The bottom of a frustrated band on an infinite decorated chain of four sites per cell

The operator cᵢ† puts a particle on site i. H is the sum of h over all shifts of the site numbers by multiples of 4. Enclose the lowest one-particle energy E₀ for
  (a) h = (c₁†c₃ + c₁†c₅ − c₂†c₄ + c₂†c₆ + 2c₃†c₄ + c₃†c₅ + 2c₃†c₆ + c₄†c₆ + h.c.) + 2c₁†c₁
  (b) h = (c₁†c₃ + 2c₁†c₅ − 2c₂†c₄ + 2c₂†c₆ + 2c₃†c₄ − 2c₃†c₅ + c₃†c₆ + c₄†c₆ + h.c.) − c₁†c₁ + 2c₂†c₂ − c₄†c₄
  (c) h = (−c₁†c₃ + c₁†c₅ − c₂†c₄ − c₂†c₆ − c₃†c₄ + 2c₃†c₅ + c₃†c₆ + c₄†c₆ + h.c.) − c₂†c₂ + c₃†c₃ + c₄†c₄
  (d) h = (c₁†c₃ + c₁†c₅ + c₂†c₄ − 2c₂†c₆ + c₃†c₄ + c₃†c₅ + c₃†c₆ + c₄†c₆ + h.c.)

Bounds are rounded outwards (lower ones down, upper ones up). Percentages come from the rounded numbers as printed.

(a) For amplitudes that gain a phase z = exp(ik) per cell, H becomes
  [2 + z + z⁻¹, 0, 1 + z⁻¹, 0]
  [0, z + z⁻¹, 2z⁻¹, −1 + z⁻¹]
  [1 + z, 2z, 0, 2]
  [0, −1 + z, 2, 0]
Making every hopping negative can only lower E₀, as replacing ψ by |ψ| shows. The least ratio Hψ/ψ of any positive ψ is then a lower bound (Barta). With all hoppings negative and z = 1, (3, 7, 6, 5) goes to (−12, −36, −30, −26), so E₀ ≥ −26/5 = −5.2.

With the true signs, and x = cos k in [−1, 1], the leading minors of H + 3.5 are
  2x + 5.5 ≥ 3.5, least at x = −1
  4x² + 18x + 19.25 ≥ 5.25, least at x = −1
  10x² + 44x + 38.375 ≥ 4.375, least at x = −1
  13x² + 78.5x + 66.8125 ≥ 1.3125, least at x = −1
The last is never negative and the others are positive, so by Sylvester's criterion E₀ ≥ −3.5. But det(H + 3.4) = 10.24x² + 65.056x + 52.7216 is −2.0944 at x = −1, so a level lies below −3.4.

Hence −3.5 ≤ E₀ ≤ −3.4, a gap of 2.6% of the upper bound's depth below the spectrum's mean (at 1/2). Numerically (uncertified) E₀ ≈ −3.4641, so the upper bound has 64% of the slack.

(b) Now H(z) is
  [−1 + 2z + 2z⁻¹, 0, 1 − 2z⁻¹, 0]
  [0, 2 + 2z + 2z⁻¹, z⁻¹, −2 + z⁻¹]
  [1 − 2z, z, 0, 2]
  [0, −2 + z, 2, −1]
With all hoppings negative and z = 1, (5, 2, 3, 2) goes to (−34, −13, −21, −14), so E₀ ≥ −7.

With the true signs, the leading minors of H + 6.6 are
  4x + 5.6 ≥ 1.6, least at x = −1
  16x² + 56.8x + 48.16 ≥ 7.36, least at x = −1
  121.6x² + 385.28x + 269.256 ≥ 5.576, least at x = −1
  706.56x² + 1877.408x + 1177.7936 ≥ 6.9456, least at x = −1
So E₀ ≥ −6.6. But det(H + 6.5) = 684x² + 1778x + 1088.5625 is −5.4375 at x = −1, so a level lies below −6.5.

Hence −6.6 ≤ E₀ ≤ −6.5, a gap of 1.5% of the upper bound's depth below the spectrum's mean (at 0). Numerically E₀ ≈ −6.5458, so the lower bound has 54% of the slack.

(c) Now H(z) is
  [z + z⁻¹, 0, −1 + 2z⁻¹, 0]
  [0, −1 − z − z⁻¹, z⁻¹, −1 + z⁻¹]
  [−1 + 2z, z, 1, −1]
  [0, −1 + z, −1, 1]
With all hoppings negative and z = 1, (7, 8, 6, 4) goes to (−32, −38, −27, −18), so E₀ ≥ −19/4 = −4.75.

With the true signs, the leading minors of H + 4.1 are
  2x + 4.1 ≥ 2.1, least at x = −1
  −4x² − 2x + 12.71 ≥ 6.71, least at x = 1
  −28.4x² + 10.2x + 45.221 ≥ 6.621, least at x = −1
  −108.44x² + 61.64x + 177.8971 ≥ 7.8171, least at x = −1
So E₀ ≥ −4.1. But det(H + 4) = −104x² + 58x + 155 is −7 at x = −1, so a level lies below −4.

Hence −4.1 ≤ E₀ ≤ −4, a gap of 2.4% of the upper bound's depth below the spectrum's mean (at 1/4). Numerically E₀ ≈ −4.0488, so the lower bound has 51% of the slack.

(d) Now H(z) is
  [z + z⁻¹, 0, 1 + z⁻¹, 0]
  [0, −2z − 2z⁻¹, z⁻¹, 1 + z⁻¹]
  [1 + z, z, 0, 1]
  [0, 1 + z, 1, 0]
With all hoppings negative and z = 1, (2, 8, 3, 4) goes to (−10, −43, −16, −19), so E₀ ≥ −43/8 ≥ −5.38.

With the true signs, the leading minors of H + 5 are
  2x + 5 ≥ 3, least at x = −1
  −8x² − 10x + 25 ≥ 7, least at x = 1
  −32x² − 54x + 110 ≥ 24, least at x = 1
  −164x² − 308x + 489 ≥ 17, least at x = 1
So E₀ ≥ −5. But det(H + 4.9) = −156.48x² − 289.938x + 446.2201 is −0.1979 at x = 1, so a level lies below −4.9.

Hence −5 ≤ E₀ ≤ −4.9, a gap of 2.0% of the upper bound's depth below the spectrum's mean (at 0). Numerically E₀ ≈ −4.9012, so the lower bound has 99% of the slack.